Anticommutation bounds for Ising bonds with mixed axes in a field on a polyhedron of 8 triangles and 6 quadrilaterals

With Pauli matrices X, Y, Z on 12 sites, H is the sum of
−XᵢXⱼ on i–j = 1–4, 1–11, 2–10, 3–4, 3–6, 4–6, 5–7, 8–9, 8–12, 9–12, 11–12
−ZᵢZⱼ on i–j = 1–2, 1–5, 2–3, 2–9, 3–8, 4–5, 5–6, 6–7, 7–8, 7–11, 9–10, 10–11, 10–12
−Zᵢ on every site
Bound its lowest eigenvalue E₀.

Bounds, including those on the stars' eigenvalues, are rounded outwards (lower ones down, upper ones up). Percentages come from the printed bounds.

The 36 terms alone give E₀ ≥ −36×1 = −36. If strings P anticommute in pairs, (Σ cP)² = Σ c². Split H into such groups, and add up their minima:
  −X₁X₄ − Z₁ ≥ −√2
  −X₁X₁₁ − Z₁₀Z₁₁ ≥ −√2
  −X₂X₁₀ − Z₂ ≥ −√2
  −X₃X₄ − Z₃ ≥ −√2
  −X₃X₆ − Z₆Z₇ ≥ −√2
  −X₄X₆ − Z₆ ≥ −√2
  −X₅X₇ − Z₅ ≥ −√2
  −X₈X₉ − Z₉Z₁₀ ≥ −√2
  −X₈X₁₂ − Z₇Z₈ ≥ −√2
  −X₉X₁₂ − Z₂Z₉ ≥ −√2
  −X₁₁X₁₂ − Z₇Z₁₁ ≥ −√2
  the 14 terms left, one by one, ≥ −14
So E₀ ≥ −11×√2 − 14×1 ≥ −29.557.

Halving some terms between two groups does better:
  −0.5X₁X₄ − Z₁Z₅ ≥ −√1.25
  −0.5X₁X₄ − Z₄Z₅ ≥ −√1.25
  −0.5X₁X₁₁ − Z₇Z₁₁ ≥ −√1.25
  −0.5X₁X₁₁ − Z₁₀Z₁₁ ≥ −√1.25
  −0.5X₂X₁₀ − Z₁Z₂ ≥ −√1.25
  −0.5X₂X₁₀ − Z₂ ≥ −√1.25
  −0.5X₃X₄ − Z₂Z₃ ≥ −√1.25
  −0.5X₃X₄ − Z₃ ≥ −√1.25
  −0.5X₃X₆ − Z₆Z₇ ≥ −√1.25
  −0.5X₃X₆ − Z₆ ≥ −√1.25
  −0.5X₄X₆ − Z₅Z₆ ≥ −√1.25
  −0.5X₄X₆ − Z₄ ≥ −√1.25
  −0.5X₅X₇ − Z₅ ≥ −√1.25
  −0.5X₅X₇ − Z₇ ≥ −√1.25
  −0.5X₈X₉ − Z₇Z₈ ≥ −√1.25
  −0.5X₈X₉ − Z₉ ≥ −√1.25
  −0.5X₈X₁₂ − Z₃Z₈ ≥ −√1.25
  −0.5X₈X₁₂ − Z₁₀Z₁₂ ≥ −√1.25
  −0.5X₉X₁₂ − Z₂Z₉ ≥ −√1.25
  −0.5X₉X₁₂ − Z₉Z₁₀ ≥ −√1.25
  −0.5X₁₁X₁₂ − Z₁₁ ≥ −√1.25
  −0.5X₁₁X₁₂ − Z₁₂ ≥ −√1.25
  −Z₁ ≥ −1
  −Z₈ ≥ −1
  −Z₁₀ ≥ −1
So E₀ ≥ −22×√1.25 − 3×1 ≥ −27.597.

Or split H into stars, each with the field on a site and half of each of its bonds. Their lowest eigenvalues are at least −2.237 for {1,3,6,8,9,11}, −2.55 for {2,5,7,10} and −2.122 for {4,12}, so E₀ ≥ −27.866.

From above, take a stabilizer state with Z₁ = Z₂ = Z₃ = Z₄ = Z₅ = Z₆ = Z₇ = Z₈ = Z₉ = Z₁₀ = Z₁₁ = Z₁₂ = +1. Then Z₁Z₂ = Z₁·Z₂ = +1, Z₁Z₅ = Z₁·Z₅ = +1, Z₂Z₃ = Z₂·Z₃ = +1, Z₂Z₉ = Z₂·Z₉ = +1, Z₃Z₈ = Z₃·Z₈ = +1, Z₄Z₅ = Z₄·Z₅ = +1, Z₅Z₆ = Z₅·Z₆ = +1, Z₆Z₇ = Z₆·Z₇ = +1, Z₇Z₈ = Z₇·Z₈ = +1, Z₇Z₁₁ = Z₇·Z₁₁ = +1, Z₉Z₁₀ = Z₉·Z₁₀ = +1, Z₁₀Z₁₁ = Z₁₀·Z₁₁ = +1 and Z₁₀Z₁₂ = Z₁₀·Z₁₂ = +1. The other 11 terms average 0, as each anticommutes with one of these (X₁X₄ with Z₁, X₁X₁₁ with Z₁, X₂X₁₀ with Z₂, X₃X₄ with Z₃, X₃X₆ with Z₃, X₄X₆ with Z₄, X₅X₇ with Z₅, X₈X₉ with Z₈, …). So E₀ ≤ −25×1 = −25.

A Lanczos vector on 4096 states certifies E₀ ≤ −26.09814. Relative to that upper bound, the groups are 5.7% off, the stars 6.8% and the stabilizer state 4.2%. A moment bound minimizes ⟨H⟩ requiring only ⟨O†O⟩ ≥ 0, for O in the span of 1 and:
  the 36 single Paulis (76 moments after symmetry): E₀ ≥ −28.457, 9.0% off
  the 36 terms, knowing only which anticommute (Lovász): E₀ ≥ −27.314, 4.7% off
  the terms, with their true products (270 moments): E₀ ≥ −26.592, 1.9% off
  + all strings on a site or bond (1326 moments, 1 s): E₀ ≥ −26.0994, 0.0048% off
  + products of touching terms (2142 moments, 4 s): E₀ ≥ −26.0983, <0.001% off

Uncertified means of each type of term:
term | Lovász | last relaxation | a ground state
XX | 0.403 | 0.212 | 0.212
ZZ | 0.915 | 0.940 | 0.940
Z | 0.915 | 0.962 | 0.962